Using the spin of an open shell in a 2-RDM bound: 5 electrons in 6 orbitals of MgAs at 2.31 Å

MgAs, with its nuclei 2.31 Å apart along z. We keep 5 electrons in 6 atom-centred combinations of ROHF/def2-TZVP orbitals of the doublet, and freeze the other 40. They are 1 = s(Mg), 2 = sp(As→Mg), 3 = px(Mg), 4 = px(As), 5 = py(As), 6 = pz(Mg).

H = Σ h_pq E_pq + ½ Σ (pq|rs)(E_pq E_rs − δ_qr E_ps), where E_pq = a_p†a_q + b_p†b_q, and a and b annihilate up and down electrons. Our bounds are for this finite model, defined by these rounded integrals, with h_pq = h_qp, (pq|rs) = (qp|rs) = (rs|pq) and all others zero. All energies are in millihartree.
h11 = −1190, h22 = −1582, h33 = −961, h44 = −1444, h55 = −1448, h66 = −905, h12 = −169, h16 = −55, h26 = −138, h34 = −78
(11|11) = 298, (11|22) = 242, (11|33) = 264, (11|44) = 213, (11|55) = 222, (11|66) = 247, (22|22) = 448, (22|33) = 199, (22|44) = 361, (22|55) = 352, (22|66) = 199, (33|33) = 262, (33|44) = 187, (33|55) = 187, (33|66) = 229, (44|44) = 382, (44|55) = 327, (44|66) = 182, (55|55) = 359, (55|66) = 186, (66|66) = 265
(12|12) = 11, (13|13) = 60, (14|14) = 4, (15|15) = 13, (16|16) = 35, (23|23) = 2, (24|24) = 29, (25|25) = 28, (26|26) = 7, (34|34) = 4, (35|35) = 2, (36|36) = 15, (45|45) = 20, (46|46) = 6, (56|56) = 6
(11|12) = 23, (11|16) = 12, (11|26) = 13, (11|34) = 5, (22|12) = 4, (22|16) = 46, (22|26) = 20, (22|34) = 8, (33|12) = 17, (33|26) = 7, (33|34) = 2, (44|12) = −4, (44|16) = 36, (44|26) = 14, (44|34) = 5, (55|16) = 38, (55|26) = 14, (55|34) = 5, (66|12) = 17, (66|16) = −24, (66|34) = −3
(12|16) = 4, (12|26) = 4, (12|34) = 3, (13|14) = 5, (13|23) = 4, (13|24) = 11, (13|36) = −2, (13|46) = 11, (14|23) = 2, (14|24) = 2, (14|36) = 5, (14|46) = 2, (15|25) = 6, (15|56) = 6, (16|26) = 10, (16|34) = 8, (23|24) = 3, (23|36) = 1, (23|46) = 1, (24|36) = 5, (24|46) = 2, (25|56) = 3, (26|34) = 3, (35|45) = 2, (36|46) = −1

How cheaply can we narrow the window on the energy E of the lowest doublet, and how much comes from its spin alone? The variational 2-RDM (two-electron reduced density matrix) lower bound, or bootstrap, is a semidefinite program. Its unknowns are the one- and two-body moments (expectation values), and it minimizes ⟨H⟩ under conditions that the true state meets. The moments that it finds, the minimizer, need not be those of any state. They can be taken real, and averaged over spin rotations and the changes of orbitals' signs that leave H unchanged. For an open shell, averaging over rotations makes the program smaller but the bound weaker. We start with the sum rules ⟨N⟩ = 5, ⟨E_pq N⟩ = 5⟨E_pq⟩ and ⟨S²⟩ = ¾, and with ⟨O†O⟩ ≥ 0 for every O that removes two electrons (the P condition), adds two (Q) or moves one (G). Our plan from the start is to take the state with Sz = S in place of the average over rotations. In the first step we compare that with some cheap conditions, and then we set a target for the gap. At each later step we try further conditions, going on to larger ones, up to a limit, if none gains much. We shortlist them by their results, and from that list keep the cheapest that meets the target, or else the cheapest that gains at least two thirds as much as the best.

For orbital 1, say, α1 = a1†a1, β1 = b1†b1, α1′ = 1 − α1, n1 = E11, q1 = n1 − 1, S1 is its spin, and s1 projects on single occupation. A configuration lists the number of electrons in each orbital. The upper bound comes from a trial state, here the lowest doublet eigenvector, at −4525.432. Its main configurations, with their weights rounded down, are 110210 35.6%, 111110 22.3%, 200210 15.2%, 021110 10.6%, 020210 8.4%, 201110 4.2%. Numbers are computed in floating point unless they are called proved. Proved bounds are rounded outwards. Unproved energies and gains can be off by 1 in their last digit, as we round them so that they add up. Working uses the printed numbers, an expectation value given without working uses the unrounded moments, and a 0 may be a small number rounded.

Step 1. P, Q and G give −4531.353, which leaves a gap of 5.921. We show a few of the moments, rounded, in units of 10⁻⁴. We mostly pick ones that differ a lot from the trial state's, or that a test below depends on.
moment | meaning | trial state | minimizer
q2 | excess electrons in sp(As→Mg) | −19 | 344
q4 | excess electrons in px(As) | 5866 | 4813
s4 | px(As) singly occupied | 3745 | 4739
q1n6 | excess electrons in s(Mg) times electrons in pz(Mg) | −150 | −392
S4·S5 | spin correlation of px(As) and py(As) | 335 | 789
S5·S6 | spin correlation of py(As) and pz(Mg) | −37 | −475
E61 | an electron from s(Mg) to pz(Mg) | −434 | −876
Against the trial state, the minimizer changes the terms of H that move no electrons by −8.65. Among the others, it saves most on moving an electron from s(Mg) to pz(Mg) (−8.27), then an electron from sp(As→Mg) to pz(Mg) (−6.85).

In this step we search separately for inequalities that involve the total spin, and reserve up to two numbered tests for them, even if other kinds of test promise more. To find the other numbered tests, we scan thousands of simple inequalities and equations at the minimizer, and pick a few that it breaks, favouring short ones with a large estimated gain. For contrast, we sometimes add one that it meets.

(1) Let T = S3 + S6, the spin of px(Mg) and pz(Mg), and R = S − T. They must couple to spin ½, so T·S = ½(S² + T² − R²) is 0 if T² = 0, and otherwise has these ranges: T² = ¾, −¼ to ¾; T² = 2, −½ to 1. So T² + 3 T·S ≥ 0.
⟨T²⟩ = ⟨¾ s3 + ¾ s6 + 2 S3·S6⟩ = ¾(3498) + ¾(621) + 2(9) ≈ 3107
⟨T·R⟩ = ⟨S1·S3 + S2·S3 + S3·S4 + S3·S5 + S1·S6 + S2·S6 + S4·S6 + S5·S6⟩ = 260 + (−306) + (−2468) + (−790) + 10 + (−60) + (−158) + (−475) = −3987
With T·S = T² + T·R, ⟨T² + 3 T·S⟩ = ⟨4 T² + 3 T·R⟩ = 4(3107) + 3(−3987) = 467, so it holds. The trial state gives 1876.

(2) X = −q3 − q4 − q5, or 3 less the electrons in px(Mg), px(As) and py(As), takes integer values, so X² ≥ X.
⟨X⟩ = ⟨−q3 − q4 − q5⟩ = −(−6210) − 4813 − 183 = 1214
⟨X²⟩ = ⟨3 − s3 − s4 − s5 + 2 q3q4 + 2 q3q5 + 2 q4q5⟩ = 30000 − 3498 − 4739 − 9802 + 2(−5261) + 2(−86) + 2(−218) = 831
⟨½X(X − 1)⟩ = ½(831) − ½(1214) = −191.5, which is impossible. The trial state gives 54.

(3) X = α1 + α2 + α6 − 1 takes integer values, so X(X − 1) ≥ 0.
⟨½X(X − 1)⟩ = ⟨1 − α1 − α2 − α6 + α1α2 + α1α6 + α2α6⟩ = 10000 − 5035 − 5172 − 400 + 292 + 106 + 164 = −45, which is impossible. The trial state gives 48.

Erdahl's T1 condition is ⟨O†O + OO†⟩ ≥ 0 for any sum O of products of three annihilators. The three-body terms cancel. T2 is like T1, but for products of a creator followed by two annihilators. T2′ extends T2 by letting each of its two squares add its own single annihilators, on any of the same orbitals, to O. Braces limit O to some orbitals. Three sets in braces give the orbitals for each of O's three factors. We can ask that a few orbitals have a positive reduced density matrix, with only the electron numbers and spins that the other orbitals can complete. Its higher moments are new unknowns, shared with any other condition on those orbitals.
A condition's cost is its number of Lagrange multipliers: one for an equation or inequality, and r(r + 1)/2 for each spin block with r rows, which makes 2034 for P, Q and G. Its least eigenvalue is that of its matrix at the current minimizer, in the moments' units, with a row for each distinct product of operators. Its gain is the rise in the bound when we add it and solve again. A density matrix has a row for each allowed state. Higher moments are chosen to make the least eigenvalue as large as possible, even where kept conditions share them.
Instead of averaging over rotations, we can take the member |ψ⟩ of the multiplet with Sz = S. Its up and down moments are then separate unknowns, the sum rules say that N↑ − 3, N↓ − 2 and S₊ = Σ a_p†b_p annihilate it, and each block has one change in Sz instead of one spin.
To search for good orbitals for a type of condition, we estimate the gains of many choices, solve with up to three of the most promising, and list the best. Other candidates may just take the orbitals of a numbered test. In all we solve with 11 conditions, and list 8.
condition | cost | least eigenvalue | gain
(3) for every choice of orbitals | 20 | – | 0.368
(2) for every choice of orbitals | 20 | – | 0.163
T2′ on {5,6} | 81 | −5.8 | 0.001
density matrix of {1,2,6} | 104 | −6.0 | 0.545
density matrix of {3,4,5} | 104 | −8.8 | 0.854
density matrices of {1,2,4}, {1,2,5}, {1,2,6} and {3,4,5} | 416 | −8.8 | 2.117
T1 on {1,2,4}{3,4,6}{2,3,4,6} | 616 | −85 | 1.181
P, Q and G for Sz = S | 5772 | – | 2.901
Taking Sz = S gains most in this table, but we put a low cap on the others' cost. Adding all of T1 instead would gain 2.137 at a cost of 2695. As planned, we take Sz = S from now on, and the gap falls to 3.020. We set a target of 0.3.

Step 2.
moment | meaning | trial state | minimizer
n6 | electrons in pz(Mg) | 181 | 578
α4 − β4 | spin density of px(As) | 503 | 1201
α5 − β5 | spin density of py(As) | 9841 | 9428
S4·S6 | spin correlation of px(As) and pz(Mg) | 1 | −152
E61 | an electron from s(Mg) to pz(Mg) | −434 | −687

The negative eigenvalues of the whole T1 matrix, over spin orbitals, add up to −1283 in those units, with most weight on products of the orbitals 126 (11%), 123 (9%), 455 (7%) and 344 (4%). Those of T2 add up to −4024, led by 1†12 (3%), 2†12 (3%), 5†12 (2%) and 4†12 (2%).

(4) In a doublet, the spins of s(Mg) and px(Mg) are correlated equally along every axis, since S1·S3 − 3 S1z S3z has spin 2, which can't couple ½ to ½.
⟨S1·S3 − 3 S1z S3z⟩ = ⟨−½ α1α3 + ½ β1α3 + ½ α1β3 − a1†b3†b1a3 − ½ β1β3⟩ = −½(716) + ½(633) + ½(702) − (−136) − ½(1074) = −91.5, which is impossible.

Spin-resolved P, Q and G count only the part of O|ψ⟩ whose spin equals its Sz = M ≥ 0. With O′ = [S₊, O] and O″ = [S₊, O′], its squared norm is ⟨O†O⟩ − ⟨O′†O′⟩/(2M + 2) + ⟨O″†O″⟩/(2(2M + 2)(2M + 3)).
(5) O = 7 b1a3 − 2 b1a4 leads to M = ½, and has O′ = 7 b3b1 − 2 b4b1 and O″ = 0.
⟨O†O⟩ = ⟨49 β1α3 + 4 β1α4 − 28 a4†a3β1⟩ = 49(633) + 4(4658) − 28(1643) = 3645
⟨O′†O′⟩ = ⟨49 β1β3 + 4 β1β4 − 28 b4†b3β1⟩ = 49(1074) + 4(3836) − 28(1930) = 13930
So the part with that spin has a squared norm proportional to 3⟨O†O⟩ − ⟨O′†O′⟩ = 3(3645) − 13930 = −2995, which is impossible. The trial state gives 4200. Mixing in 2995/7195 ≈ 42% of the trial state would repair it, so alone it can close at most that much of the gap.

The quadrupole sum rules say that all two-body operators of spin 2 have zero expectation in a doublet.
We solve with 15 conditions, and list 10.
condition | cost | least eigenvalue | gain
(5) alone | 1 | – | 0.018
T2 on {1,2,6}†{5}{5} | 12 | −79 | 0.109
T2 on {1,2} | 116 | 28 | 0.000
quadrupole sum rules | 120 | – | 0.441
density matrix of {1,2,6} | 218 | – | 0.437
T1 on {1,2}{2,6}{2,3,6} | 326 | −30 | 0.270
T1 on {1,2,3,6} | 620 | −45 | 0.412
spin-resolved P | 786 | −63 | 0.230
spin-resolved Q | 786 | −32 | 0.047
spin-resolved G | 3294 | −75 | 0.606
We keep the quadrupole sum rules, and the gap falls to 2.579.

Step 3.
moment | meaning | trial state | minimizer
α4 − β4 | spin density of px(As) | 503 | 962
α5 − β5 | spin density of py(As) | 9841 | 9532
S4·S6 | spin correlation of px(As) and pz(Mg) | 1 | −130
E61 | an electron from s(Mg) to pz(Mg) | −434 | −636
E21q5 | an electron from s(Mg) to sp(As→Mg), times excess electrons in py(As) | 0 | 164

The negative eigenvalues of T1 add up to −1082, led by 126 (12%), 123 (7%), 122 (4%) and 155 (4%). Those of T2 add up to −3457, led by 1†12 (3%), 2†12 (3%), 4†12 (3%) and 2†14 (2%).

(6) This tests the amplitude for moving an electron from s(Mg) to sp(As→Mg) with the T2 operators u = a2†a5b5 and v = a1†a5b5, writing (u,v) for ⟨u†v + vu†⟩.
(u,u) = ⟨α2′α5β5 + α2α5′β5′⟩ = ⟨α2 − α2α5 − α2β5 + α5β5⟩ = 5433 − 5307 − 220 + 92 = −2, which is already impossible
(v,v) = ⟨α1′α5β5 + α1α5′β5′⟩ = ⟨α1 − α1α5 − α1β5 + α5β5⟩ = 4640 − 4530 − 137 + 92 = 65
(u,v) = ⟨a2†a1 − a2†a1α5 − a2†a1β5⟩ = 4641 − 4658 − 87 = −104
For O = 2u + v, (O,O) = 4(−2) + 65 + 4(−104) = −359, which is impossible. The trial state gives 0.

We solve with 21 conditions, and list 12. From a long list like this one we also drop some at random, but never the best of all.
condition | cost | least eigenvalue | gain
T2 on {1,2}†{5}{5} | 6 | −79 | 0.084
T2′ on {1,2}†{5}{5} | 72 | −79 | 0.085
(6) for every choice of orbitals | 120 | – | 0.080
density matrix of {1,2,6} | 218 | – | 0.432
T1 on {1,2,3,6} | 620 | −33 | 0.349
spin-resolved P | 786 | −24 | 0.131
spin-resolved Q | 786 | −7.3 | 0.041
T2 on {3,4,5}†{1,2,6}{1,2,6} | 1422 | −56 | 0.230
T1 on {1,2,3}{1,2,4,6}{2,3,4,6} | 2462 | −66 | 1.148
T2 on {1,2,3}†{3,4}{1,2,4} | 2592 | −30 | 0.091
T1 on {1,2,3,4,6} | 2660 | −67 | 1.186
spin-resolved G | 3294 | −36 | 0.423
We keep T1 on {1,2,3}{1,2,4,6}{2,3,4,6}, and the gap falls to 1.431.

Step 4.
moment | meaning | trial state | minimizer
n6 | electrons in pz(Mg) | 181 | 345
s5 | py(As) singly occupied | 10000 | 9868
α4 − β4 | spin density of px(As) | 503 | 778
α5 − β5 | spin density of py(As) | 9841 | 9627
E61 | an electron from s(Mg) to pz(Mg) | −434 | −534
Against the trial state, the minimizer changes the terms of H that move no electrons by −2.03. Among the others, it saves most on moving an electron from s(Mg) to pz(Mg) (−1.69), then an electron from sp(As→Mg) to pz(Mg) (−1.62).

The negative eigenvalues of T1 add up to −201, led by 125 (8%), 155 (8%), 455 (8%) and 245 (6%). Those of T2 add up to −1102, led by 2†12 (5%), 1†12 (4%), 2†14 (3%) and 3†34 (2%).

We solve with 19 conditions, and list 12.
condition | cost | least eigenvalue | gain
T2 on {1,2} | 116 | 34 | 0.000
density matrix of {1,2,6} | 218 | – | 0.070
spin-resolved Q | 786 | −6.9 | 0.040
spin-resolved P | 786 | −5.6 | 0.028
T2 on {1,2,6} | 1422 | −1.4 | 0.001
T1 on {1,2,4,5,6} | 2660 | −18 | 0.045
T1 on {1,2,3,4,6} | 2660 | −6.3 | 0.038
spin-resolved G | 3294 | −8.2 | 0.098
T2 on {1,2,4,6}†{1,2,3}{1,2,4} | 7080 | −14 | 0.064
all of T1 | 8610 | −32 | 0.203
T2 on {1,2,3,4,6}†{1,2,4}{1,3,6} | 17390 | −16 | 0.216
T2 on {1,2,3,4,6}†{1,2,3,4}{1,2,3,4,6} | 31620 | −28 | 0.592
The last addition has cut the gain of T1 on {1,2,3,4,6} from 1.186 to 0.038. We keep T2 on {1,2,3,4,6}†{1,2,3,4}{1,2,3,4,6}, and the gap falls to 0.839.

Step 5.
moment | meaning | trial state | minimizer
s5 | py(As) singly occupied | 10000 | 9902
q4q5 | excess electrons in px(As) times excess electrons in py(As) | 0 | −56
α4 − β4 | spin density of px(As) | 503 | 721
α5 − β5 | spin density of py(As) | 9841 | 9660
E61 | an electron from s(Mg) to pz(Mg) | −434 | −514

The negative eigenvalues of T1 add up to −71, led by 455 (24%), 155 (10%), 126 (8%) and 112 (7%). Those of T2 add up to −167, led by 2†12 (6%), 1†12 (5%), 5†15 (4%) and 2†55 (4%).

(7) X = β4 + α5 + β5 − 1 takes integer values, so X(X − 1) ≥ 0.
⟨½X(X − 1)⟩ = ⟨1 − β4 − α5 − β5 + β4α5 + β4β5 + α5β5⟩ = 10000 − 7448 − 9868 − 209 + 7398 + 27 + 87 = −13, which is impossible. The trial state gives 0.

We solve with 9 conditions, and list 8.
condition | cost | least eigenvalue | gain
density matrix of {4,5} | 26 | – | 0.015
density matrix of {1,2,5} | 218 | – | 0.009
spin-resolved Q | 786 | −2.7 | 0.005
spin-resolved P | 786 | −3.2 | 0.018
spin-resolved G | 3294 | −5.3 | 0.061
all of T1 | 8610 | −20 | 0.092
T2 on {1,2,3,4,6}†{1,2,4}{1,3,6} | 17390 | 1.1 | 0.000
T2 on {1,2,3,4,6} | 33350 | −3.8 | 0.098
We keep all of T1, and the gap falls to 0.747.

Step 6.
moment | meaning | trial state | minimizer
q2 | excess electrons in sp(As→Mg) | −19 | 62
s5 | py(As) singly occupied | 10000 | 9918
α4 − β4 | spin density of px(As) | 503 | 701
α5 − β5 | spin density of py(As) | 9841 | 9679
E61 | an electron from s(Mg) to pz(Mg) | −434 | −510

The negative eigenvalues of T2 add up to −103, led by 2†12 (8%), 1†12 (6%), 3†13 (4%) and 5†15 (4%).

We solve with 7 conditions, and list 6.
condition | cost | least eigenvalue | gain
density matrix of {1,2,3} | 218 | – | 0.000
spin-resolved P | 786 | −1.4 | 0.011
spin-resolved Q | 786 | −3.6 | 0.017
spin-resolved G | 3294 | −3.5 | 0.049
T2 on {1,2,3,4} | 8432 | 7.0 | 0.000
T2 on {1,2,3,4,6} | 33350 | −3.7 | 0.101
The last addition has raised the gain of spin-resolved Q from 0.005 to 0.017. We keep T2 on {1,2,3,4,6}, and the gap falls to 0.646.

We stop here, at our limit of six steps.

The bound falls short of the target. All three spin-resolved conditions and the quadrupole sum rules, in place of our additions, would leave 2.092. Leaving out each addition in turn would lose 0.132, 0.000, 0.000, 0.095 and 0.101. For comparison, P, Q and G for Sz = S would leave 1.409 with all of T1 at a cost of 8610, or 0.087 with all of T2′ at a cost of 109632.

For the conditions that we kept, the Lagrange multipliers write H as a constant plus terms with nonnegative expectation values (a sum-of-squares certificate, too long to print). Rounding them and the trial state, checking in exact arithmetic and rounding the result outwards proves −4526.078 ≤ E ≤ −4525.432.
Evaluating the certificate in the trial state shows where the remaining gap is, rounded so as to add up: 0.033 in P, 0.068 in Q, 0.187 in G, 0.001 in T1 on {1,2,3}{1,2,4,6}{2,3,4,6}, 0.006 in T2 on {1,2,3,4,6}†{1,2,3,4}{1,2,3,4,6}, 0.127 in all of T1 and 0.224 in T2 on {1,2,3,4,6}. The other condition has under 0.001.